The two lowest ¹D° levels of C⁴⁺, with all forces screened at κ = 0.2

Two electrons move in continuous space around a fixed nucleus of charge 6. In atomic units,
H = p₁²/2 + p₂²/2 − 6exp(−0.2r₁)/r₁ − 6exp(−0.2r₂)/r₂ + exp(−0.2r₁₂)/r₁₂.
The ¹D° sector has L = 2, odd parity and symmetry in the positions of 1 and 2. It has no s orbitals, so its continuum starts at E∞, the screened 2p energy of C⁵⁺. Enclose its lowest levels E₁ ≤ E₂, relative to the binding energies Bₖ = E∞ − Eₖ, taking the bound on E₃ from a homotopy.

Bounds and the final ranges are rounded outwards (lower ends down, upper ends up), but Ritz values along the path to the nearest. Gaps, shortfalls and margins come from the printed numbers, unless stated otherwise.

The start. Dropping exp(−0.2r₁₂)/r₁₂ leaves H(0), two electrons in −6exp(−0.2r)/r. Counting nodes in interval arithmetic gives −3.39421724 ≤ E∞ ≤ −3.39421723. Every other orbital with l ≥ 1 lies above −1.1, and twice that exceeds E∞, so below E∞ one electron stays in 2p. Screening raises a level by between 0 and 1.2:
orbital | Coulomb | screened ≥ | Coulomb + 1.2
3d | −2.00000 | −0.98887 | −0.80000
4d | −1.12500 | −0.27122 | 0.07500
5d | −0.72000 | −0.03817 | 0.48000
There is no 6d level below −0.005.
Adding E∞, the lowest ¹D° levels of H(0) are at least −4.3831 (2p3d), −3.6655 (2p4d), −3.4324 (2p5d) and −3.3993 (all the rest).

The homotopy. H(t) = H(0) + t exp(−0.2r₁₂)/r₁₂ increases with t, so a lower bound on a level holds for all later t. Each step picks a t at which level j is still under the known bound ρ on level j + 1, and bounds level j by Temple's inequality, Eⱼ ≥ ⟨H⟩ − σ²/(ρ − ⟨H⟩), for a function of 120 terms with variance σ². It starts from H(0)'s level 4, and rounds each bound down:
t | known | ⟨H(t)⟩ | σ² | new
0.85 | E₄ ≥ −3.3993 | −3.40027 | 9.35e-7 | E₃ ≥ −3.4013
So the index falls from 4 to 3, and that level's Ritz value at t = 1 is −3.3968.

The lowest Ritz values along the path, in the homotopy's space of 120 terms:
t | E₁ | E₂ | E₃
0 | −4.3831 | −3.6654 | −3.4324
0.25 | −4.2907 | −3.6278 | −3.4209
0.5 | −4.2014 | −3.5926 | −3.4111
0.75 | −4.1154 | −3.5599 | −3.4030
1 | −4.0326 | −3.5296 | −3.3968

Temple and Lehmann. Take the bound on E₃ as ρ = −3.4013. No level lies between E₂ and ρ, so (H − E₂)(H + 3.4013) ≥ 0. Any ψ with ⟨H⟩ < −3.4013 and variance σ² then gives E₂ ≥ ⟨H⟩ − σ²/(−3.4013 − ⟨H⟩). Temple's bound uses the second Rayleigh–Ritz function, and Lehmann's the function that maximizes the right-hand side, among
ψ = [Aw₂P(Ω) + Aw₁P(Ω − 2)] exp(−3r₁ − 1.2r₂) + Aw₂P(Ω − 2) exp(−4.5r₁ − 4.5r₂) + (1 ↔ 2),
where wⱼ = xⱼ + iyⱼ, A = w₁z₂ − z₁w₂, and each P(n) is any polynomial of degree n in r₁, r₂, r₁₂ (absent for n < 0). The table gives the Ritz upper bound, that function's variance, the two lower bounds, and the gap from Lehmann to Ritz.
Ω | terms | Ritz | σ² | Temple | Lehmann | gap/B₂ | seconds
1 | 4 | −3.519 | 0.0142 | −3.64 | −3.64 | 0.89 | 0.1
2 | 12 | −3.524 | 0.01193 | −3.622 | −3.573 | 0.36 | 0.5
3 | 28 | −3.5293 | 7.98e-4 | −3.5356 | −3.5329 | 0.027 | 0.8
4 | 55 | −3.52958 | 2.95e-4 | −3.5319 | −3.53017 | 0.0044 | 1
5 | 96 | −3.529634 | 2.54e-5 | −3.52984 | −3.529684 | 3.7e-4 | 3
6 | 154 | −3.5296386 | 3.76e-6 | −3.529668 | −3.5296439 | 3.9e-5 | 6
Interval arithmetic certifies −3.5296439 ≤ E₂ ≤ −3.5296386, and the upper bound gives the scale B₂ ≈ 0.1354.

A certificate of 9 terms:
ψ = (1 − 0.65r₂ + 0.07r₁₂ + 0.14r₂² + 0.022r₁² − 0.034r₂r₁₂ − 0.016r₂³ − 0.0085r₁²r₂ + 0.0018r₂r₁₂²) Aw₂ exp(−3r₁ − 1.2r₂) + (1 ↔ 2)
has ⟨H⟩ ≈ −3.52884 and σ² ≈ 0.00133. Subtracting 0.00133/0.12754 gives E₂ ≥ −3.5393, which is 0.071 B₂ short of the upper bound. Refitting without each term in turn, with unrounded coefficients, multiplies the shortfall by 17, 12, 2.7, 5.9, 1.7, 2.1, 5.8, 2.2, 1.5.

What mattered for E₂. With the space at Ω = 5 restricted in one way at a time, the unrounded bounds lie this far from the unrounded Ritz value at Ω = 6, in units of B₂:
restriction | terms | Ritz above | Lehmann below
full space | 96 | 2.9e-5 | 3.3e-4
without exp(−4.5r₁ − 4.5r₂) | 76 | 6.3e-5 | 0.0017
no r₁₂ in P | 41 | 0.0023 | 0.096
even powers of r₁₂ in P | 60 | 2.7e-4 | 0.028
P linear in r₁₂ | 68 | 4.5e-5 | 0.0021
P quadratic in r₁₂ | 84 | 3.0e-5 | 3.9e-4
only the factor Aw₂ | 76 | 3.3e-5 | 7.1e-4

Level 1. The lower bound on E₂, rounded down, now serves as ρ = −3.53, with
ψ = [Aw₂P(Ω) + Aw₁P(Ω − 2)] exp(−3r₁ − 2.2r₂) + Aw₂P(Ω − 2) exp(−4.5r₁ − 4.5r₂) + (1 ↔ 2).
Ω | terms | Ritz | σ² | Temple | Lehmann | gap/B₁ | seconds
0 | 1 | −3.91 | 0.191 | −4.42 | −4.42 | 0.80 | 0.07
1 | 4 | −4.015 | 0.0418 | −4.102 | −4.057 | 0.066 | 0.1
2 | 12 | −4.0311 | 0.00717 | −4.046 | −4.0338 | 0.0042 | 0.4
3 | 28 | −4.03249 | 8.40e-4 | −4.0342 | −4.03271 | 3.4e-4 | 0.8
4 | 55 | −4.032596 | 6.06e-5 | −4.03272 | −4.032611 | 2.3e-5 | 2
5 | 96 | −4.0326021 | 4.63e-6 | −4.0326114 | −4.0326035 | 2.2e-6 | 3
At Ω = 2, by the unrounded values, Lehmann gives up about 0.0027 in ⟨H⟩ to cut σ² from 0.00717 to 0.00267. So −4.0326035 ≤ E₁ ≤ −4.0326021, and the upper bound gives the scale B₁ ≈ 0.6384.

A certificate of 8 terms:
ψ = (1 + 0.43r₂ + 0.12r₁₂ − 0.051r₁r₂ + 0.04r₁r₁₂ + 0.072r₂³ + 0.032r₁²r₂) Aw₂ exp(−3r₁ − 2.2r₂) + (−0.058) Aw₁ exp(−3r₁ − 2.2r₂) + (1 ↔ 2)
has ⟨H⟩ ≈ −4.03180 and σ² ≈ 0.00111. Subtracting 0.00111/0.5018 gives E₁ ≥ −4.0341, which is 0.0023 B₁ short of the upper bound. Refitted without each term in turn, the shortfall grows by factors of 33, 9.9, 4.6, 1.6, 1.4, 12, 1.9, 1.4.

Uncertified moments of three trial functions for E₁, where a cusp is the mean logarithmic slope of ψ/A at contact:
function | Ritz, Ω = 2 | Lehmann, Ω = 2 | Ritz, Ω = 5
⟨r₁⟩ = ⟨r₂⟩ | 1.464 | 1.421 | 1.482
⟨r₁₂⟩ | 2.330 | 2.254 | 2.363
⟨1/r₁₂⟩ | 0.4881 | 0.5024 | 0.4843
cusp in r₁ (Kato's value: −3) | −3.007 | −3.001 | −3.000

What the starting level buys:
start at t = 0 | steps in t | E₃ ≥ | margin over E₂'s upper bound, in B₂
E₃ ≥ −3.4324 | none | −3.4324 | 0.72
E₄ ≥ −3.3993 | 0.85 | −3.4013 | 0.95

What follows. One unit of energy is about 27.211 eV, and the approximate values come from the lower ends. The last 2 columns show how far each lower bound falls short of the best upper one, divided by that level's scale.
k | Bₖ | ≈ Bₖ in eV | H(0) | Lehmann
1 | 0.6383848 to 0.6383863 | 17.4 | 0.55 | 2.2e-6
2 | 0.1354213 to 0.1354267 | 3.68 | 1.0 | 3.9e-5
The third ¹D° level is bound by at most 0.0071.